An electron in a spherical cavity with a metal wall: local-energy bounds

In effective atomic units, H = −½∇² − 6/(144 − r²) acts in the 3D continuum region r < 12, with ψ = 0 at r = 12. The potential is the attraction to the electron's image in the grounded wall. Bound E, the lowest level with ℓ = 2, from both sides. Levels are counted within that sector.

Bounds are rounded outwards (lower ones down, upper ones up). Gaps come from the printed numbers.

Put r = 12x and write the radial function as r² f(x). On 0 < x < 1,
  Hf = [−(x − x³)f″ − (6 − 6x²)f′ − 12x f]/(288x − 288x³).
The boundary condition is f(1) = 0. If f > 0 inside, E lies between the extremes of the local energy e = Hf/f (Barta). For e to stay finite, f needs f′(0) = 0 and f″(1) = 0.

For f = a₀ + a₁x + a₂x² + a₃x³ that means a₁ = 0, a₀ + a₁ + a₂ + a₃ = 0 and a₂ + 3a₃ = 0, so f = 2 − 3x² + x³ = (1 − x)(2 + 2x − x²). Then e = (3 + 2x)/(96 + 192x + 48x² − 48x³), which is least at x = 1 and greatest at x = 0, so 5/288 ≤ E ≤ 0.03125.

Degree 4 allows:
  f = (1 − x)(5 + 5x − x² − x³) = 5 − 6x² + x⁴,
  f′ = −12x + 4x³,
  f″ = −12 + 12x²,
  (288x − 288x³)·Hf = 24x − 48x³ + 24x⁵,
  e = (1 + 2x + x²)/(60 + 120x + 48x² − 24x³ − 12x⁴).
Expand both polynomials in x^j(1 − x)^(4 − j):
j | numerator | denominator | ratio
0 | 1 | 60 | 0.01667
1 | 6 | 360 | 0.01667
2 | 13 | 768 | 0.01693
3 | 12 | 672 | 0.01786
4 | 4 | 192 | 0.02083
The denominators are positive, so f has no other zero and e is a weighted mean of the ratios. Rows 0 and 4, rounded outwards, prove 0.01666 ≤ E ≤ 0.02084.

Degree 8 does better:
  f = (1 − x)(2414 + 2414x − 581x² − 581x³ + 59x⁴ + 61x⁵ − 6x⁶ − 2x⁷) = 2414 − 2995x² + 640x⁴ + 2x⁵ − 67x⁶ + 4x⁷ + 2x⁸,
  f′ = −5990x + 2560x³ + 10x⁴ − 402x⁵ + 28x⁶ + 16x⁷,
  f″ = −5990 + 7680x² + 40x³ − 2010x⁴ + 168x⁵ + 112x⁶,
  (288x − 288x³)·Hf = 12962x − 29030x³ − 100x⁴ + 19782x⁵ − 260x⁶ − 3826x⁷ + 288x⁸ + 184x⁹,
  e = (6481 + 12962x + 4928x² − 3156x³ − 1349x⁴ + 328x⁵ + 92x⁶)/(347616 + 695232x + 263952x² − 167328x³ − 75168x⁴ + 17280x⁵ + 7920x⁶ − 1152x⁷ − 288x⁸).
Expand both polynomials in x^j(1 − x)^(8 − j):
j | numerator | denominator | ratio
0 | 6481 | 347616 | 0.01864414
1 | 64810 | 3476160 | 0.01864414
2 | 277130 | 14863824 | 0.01864460
3 | 661550 | 35482752 | 0.01864427
4 | 964131 | 51713712 | 0.01864362
5 | 878538 | 47121984 | 0.01864391
6 | 489012 | 26227872 | 0.01864475
7 | 152142 | 8160480 | 0.01864376
8 | 20286 | 1088064 | 0.01864412
Rows 4 and 6 prove 0.01864362 ≤ E ≤ 0.01864475. Subdivision sharpens that to 0.01864404 ≤ E ≤ 0.01864428, with e least near x = 0.94.

The next level in the sector is Δ ≈ 0.175 higher. Polynomials fitted to flatten e about a numerical solution's energy, checked exactly, give:
degree | lower | upper | gap/Δ | seconds
5 | 0.01854 | 0.01875 | 0.0012 | 0.006
7 | 0.01864367 | 0.01864455 | 5.0e-6 | 0.01
9 | 0.0186441068 | 0.0186441099 | 1.8e-8 | 0.02

At E ≈ 0.01864 the eigenfunction's series begins 1 − 1.24x² + 0.265x⁴, and f/2414 begins 1 − 1.24x² + 0.265x⁴ + 8.29e-4 x⁵. The printed f of degree 8 has ⟨r⟩ ≈ 8.521, against 8.521 for the eigenfunction (both uncertified). Its bounds are 1.4e-6 Δ apart, while its mean energy agrees with E to 1e-8 Δ.

The sector's lowest level of H + gr² is concave in g, with slope ⟨r²⟩. Local-energy bounds put it above 0.01939562 at g = 0.00001, above 0.01789185 at g = −0.00001 and below 0.01864411 at g = 0. The two chords give 75.151 ≤ ⟨r²⟩ ≤ 75.226.